Band bottom of a rectangular array of quantum dots with plane group p2mg

A particle in the infinite continuum has H = −∇²/(4π²) + V. The cell is spanned by perpendicular vectors of lengths 1 and 1.25. With centres in fractional coordinates, V = −0.4 in discs of radius 0.23 centred at (1/4, 0.35) and (3/4, 0.65); and V = 0 elsewhere. Bound its least energy E₀.

Bounds are rounded outwards (lower ones down, upper ones up), and each term in a sum's upper bound is rounded up. Percentage widths come from the printed numbers.

The discs fill f = 2×π×0.23²/1.25 ≈ 0.265904 of the cell. So ⟨V⟩ ≈ −0.106362, its variance is σ² ≈ 0.03123, and −0.4 ≤ E₀ ≤ −0.1063. Wave vectors are listed in the reciprocal basis, so exp(2πi G·r) is periodic for integers G = (h, j), and |G|² = h² + 0.64j². The ground state is periodic, and every wave but the constant has kinetic energy t = |G|² ≥ 0.64. Temple's bound is ⟨V⟩ − σ²/(0.64 − 0.4 − ⟨V⟩) ≥ −0.1966. Capping all those t at 0.64 lowers H to 0.64 + V minus 0.64 times the projector on the constant. So E is a lower bound if 0.64 + V − E is positive, with harmonic mean at least 0.64. At E = −0.1672 that mean is 1/(0.265904/0.4072 + 0.734096/0.8072) ≈ 0.64002.

The Fourier coefficients are V(G) = V f F S, where F = 2J₁(x)/x at x = 2π|G| × radius, and S is the mean of exp(−2πi G·r) over the centres. Let w sum |V(G)|² over a set of equivalent G, so that by Parseval the w total σ². Among the first shells, it vanishes for (1, 0). Off the constant, H ≥ t − 0.4, so by the Schur complement any E below 0.24 with Σ w/(t − 0.4 − E) ≤ ⟨V⟩ − E is a lower bound. Try E = −0.133, with F and w calculated from unrounded values:

G | count | t | x | F | S | w | w/(t − 0.267) ≤
(0, 1) | 2 | 0.64 | 1.16 | 0.842 | −0.588 | 0.005542 | 0.01486
(1, 1) | 4 | 1.64 | 1.85 | 0.629 | −0.809 | 0.01171 | 0.00853
(0, 2) | 2 | 2.56 | 2.31 | 0.465 | −0.309 | 0.000467 | 0.00021
(1, 2) | 4 | 3.56 | 2.73 | 0.318 | 0.951 | 0.004135 | 0.00126
(2, 0) | 2 | 4 | 2.89 | 0.262 | −1 | 0.00156 | 0.00042
(2, 1) | 4 | 4.64 | 3.11 | 0.190 | 0.588 | 0.000565 | 0.00013
(0, 3) | 2 | 5.76 | 3.47 | 0.087 | 0.951 | 0.000154 | 0.00003

The remaining 0.00710, or 23% of σ², has t ≥ 6.56 and adds at most 0.00113. The total, 0.02657, is under ⟨V⟩ − E ≥ 0.02663, so E₀ ≥ −0.133, which beats −0.1672.

In real space, cut out a disc of radius 0.312 around each dot, with a free (Neumann) wall, which can only lower the energy. These don't overlap, and H ≥ 0 between them. At E = −0.2244 the radial solution J₀(qr) has q ≈ 2.633, no node, and u′/u ≈ −0.836 at r = 0.23. The outer solution, with decay rate 2.9764 and no slope at the wall, has the lower value −0.837 there. Joined, they make a positive u with Hu ≥ Eu, so E₀ ≥ −0.2244, which is no better than −0.133.

Now keep all waves below t = Λ, and write [g] for a function's matrix in them. Schur's bound subtracts ([V²] − [V]²)/(Λ − 0.4 − E) from [V]. Capping the kinetic energy at Λ replaces [V] by [1/(Λ + V − E)]⁻¹ − Λ + E, since a positive g is at least [1/g]⁻¹. Either way, E is a lower bound if t plus that matrix has no eigenvalue below E.

waves | Λ | Ritz (upper) | Schur | capped | width/(⟨V⟩ − E₀) | time
1 | 0.640 | −0.106 | −0.181 | −0.168 | 323% | 3 ms
9 | 2.56 | −0.1225 | −0.1306 | −0.1298 | 38% | 4 ms
23 | 6.56 | −0.1252 | −0.1266 | −0.1265 | 6.8% | 6 ms
71 | 18.6 | −0.12552 | −0.12578 | −0.12577 | 1.3% | 14 ms
199 | 51.6 | −0.125566 | −0.125629 | −0.125628 | 0.32% | 67 ms
603 | 153 | −0.125583 | −0.125596 | −0.125596 | 0.068% | 0.8 s

So −0.125596 ≤ E₀ ≤ −0.125583. The table's percentages take ⟨V⟩ − E₀ as 0.019221. From 71 waves on, the width falls about as Λ^−1.4. The Ritz state has kinetic energy 0.020, and 36% of its weight in the discs, which fill 27%.

Second-order perturbation theory has Σw/t ≈ 0.00866 + 0.00714 + 0.00018 + 0.00116 + 0.00039 + 0.00012 + 0.00003, plus at most 0.00109. Its energy, in [−0.1252, −0.1240], is provably too high.

At other strengths:

V scaled by | ⟨V⟩ | capped, one wave | E₀ from 199 waves
−1 | 0.1064 | 0.0701 | [0.08988, 0.08993]
0.25 | −0.0266 | −0.0299 | [−0.02774, −0.02773]
1 | −0.1064 | −0.1672 | [−0.125628, −0.125566]
4 | −0.4254 | −1.1891 | [−0.7418, −0.7406]